Heisenberg ring of five spins with a mode that reaches two spins

With Pauli matrices X, Y, Z, and no cut-off on the quanta, whose energy is the unit,
H = h + a†a + gV(a + a†), g = 0.5,
h = 0.5(X₁ + X₂ + X₃ + X₄ + X₅) + 0.25(X₁X₂ + Y₁Y₂ + Z₁Z₂ + X₁X₅ + Y₁Y₅ + Z₁Z₅ + X₂X₃ + Y₂Y₃ + Z₂Z₃ + X₃X₄ + Y₃Y₄ + Z₃Z₄ + X₄X₅ + Y₄Y₅ + Z₄Z₅),
V = Z₁ + Z₂.
Enclose the lowest energy E.

Bounds are rounded outwards (lower ones down, upper ones up). Gaps come from the printed numbers.

h has the lowest level −2.368. With |A|² = A†A, dropping |a + gV|² leaves h − 0.25V² ≥ −2.963, where
V² = 2 + 2Z₁Z₂.
The bound ignores the commutators
C = [h, V] = −i(Y₁ + Y₂) + 0.5i(X₁Y₅ − Y₁X₅ + X₂Y₃ − Y₂X₃),
D = [V, C] = −2(X₁ + X₂) − X₁X₅ − Y₁Y₅ − X₂X₃ − Y₂Y₃,
C†C = 3 + X₃ + X₅ + 2Y₁Y₂ − 0.5(Z₁Z₅ + Z₂Z₃) − Y₁X₂Y₃ + Y₁Y₂X₃ − X₁Y₂Y₅ + Y₁Y₂X₅ + 0.5(X₁X₂Y₃Y₅ − X₁Y₂X₃Y₅ − Y₁X₂Y₃X₅ + Y₁Y₂X₃X₅).

Eigenstates have ⟨[H, Va]⟩ = ⟨(C − V)a − gV²⟩ = 0. Adding cg times this and its adjoint turns the square into |a + g(1 − c)V − gcC|², and leaves h − g²[(1 + c²)V² − c(1 − c)D + c²C†C]. Its lowest level, a lower bound on E for any c, is at least −2.886 at c = 0.1, −2.869 at 0.15, −2.866 at 0.2, −2.876 at 0.25 and −2.899 at 0.3 (near the best of eleven values tried, 10 ms in all). For c = 0.2 the operator is
h − 0.26V² + 0.04D − 0.01C†C = −0.55 + 0.42(X₁ + X₂) + 0.49(X₃ + X₅) + 0.5X₄ + 0.25(X₁X₂ + X₃X₄ + Y₃Y₄ + Z₃Z₄ + X₄X₅ + Y₄Y₅ + Z₄Z₅) + 0.23Y₁Y₂ − 0.27Z₁Z₂ + 0.21(X₁X₅ + Y₁Y₅ + X₂X₃ + Y₂Y₃) + 0.255(Z₁Z₅ + Z₂Z₃) + 0.01(Y₁X₂Y₃ − Y₁Y₂X₃ + X₁Y₂Y₅ − Y₁Y₂X₅) − 0.005(X₁X₂Y₃Y₅ − X₁Y₂X₃Y₅ − Y₁X₂Y₃X₅ + Y₁Y₂X₃X₅).

The adiabatic bound works with the coordinate q = (a + a†)/2 instead. The zero-point energy of an oscillator of frequency κ gives a†a ≥ (1 − κ²)q² − (1 − κ)/2, and what is left can be minimized at each q. The lowest level of h + qV is concave in q, so it lies above its chords, and its slope is at most 2 in size. At q = 0, ±0.2, …, ±1.2 it is at least −2.369, −2.465, −2.693, −2.989, −3.321, −3.673, −4.039. With κ = 0.3 the worst piece is −1.913 − 1.76q + 0.91q² − 0.35, at q ≈ 0.967, so E ≥ −3.114. A finer and wider grid gives −3.113 at κ = 0.25, and a coherent state at q = 0.9 gives E ≤ −2.684.

Ritz gives −2.609 with 1 quantum, −2.713 with 2, −2.7692 with 4 and −2.7732902 with 8. From below, E ≥ x if every 32×32 pivot Fₙ = h + n − x − (n + 1)g²VFₙ₊₁⁻¹V is positive, where a completed square shows Fₙ ≥ n/2 for large n. With that and Ritz at 17 quanta, E is in [−2.7732922, −2.7732921] (60 ms). Relative to the shift from h's level (≈ 0.405) the gaps are 47% (square), 23% (commutator) and 84% (adiabatic).

uncertified means | h | V² | D | C†C
lowest level at c = 0 | −2.25 | 2.85 | 4.25 | 3.33
at c = 0.2 | −2.19 | 3.05 | 3.69 | 3.15
Ritz state, with ⟨a†a⟩ ≈ 0.56 | −2.06 | 3.13 | 3.08 | 3.47

As g varies, with the lower bounds on the left:
g | square | commutator (c) | adiabatic (κ) | E | coherent state
0.125 | −2.398 | −2.390 (0.2) | −2.410 (0.92) | [−2.384, −2.383] | −2.368
0.25 | −2.493 | −2.461 (0.2) | −2.536 (0.7) | [−2.434, −2.433] | −2.368
0.375 | −2.673 | −2.605 (0.2) | −2.757 (0.45) | [−2.544, −2.543] | −2.409
0.5 | −2.963 | −2.866 (0.2) | −3.113 (0.25) | [−2.774, −2.773] | −2.684
0.75 | −3.976 | −3.888 (0.1) | −4.270 (0.1) | [−3.814, −3.813] | −3.797
1 | −5.597 | −5.546 (0.05) | −5.980 (0.05) | [−5.500, −5.499] | −5.494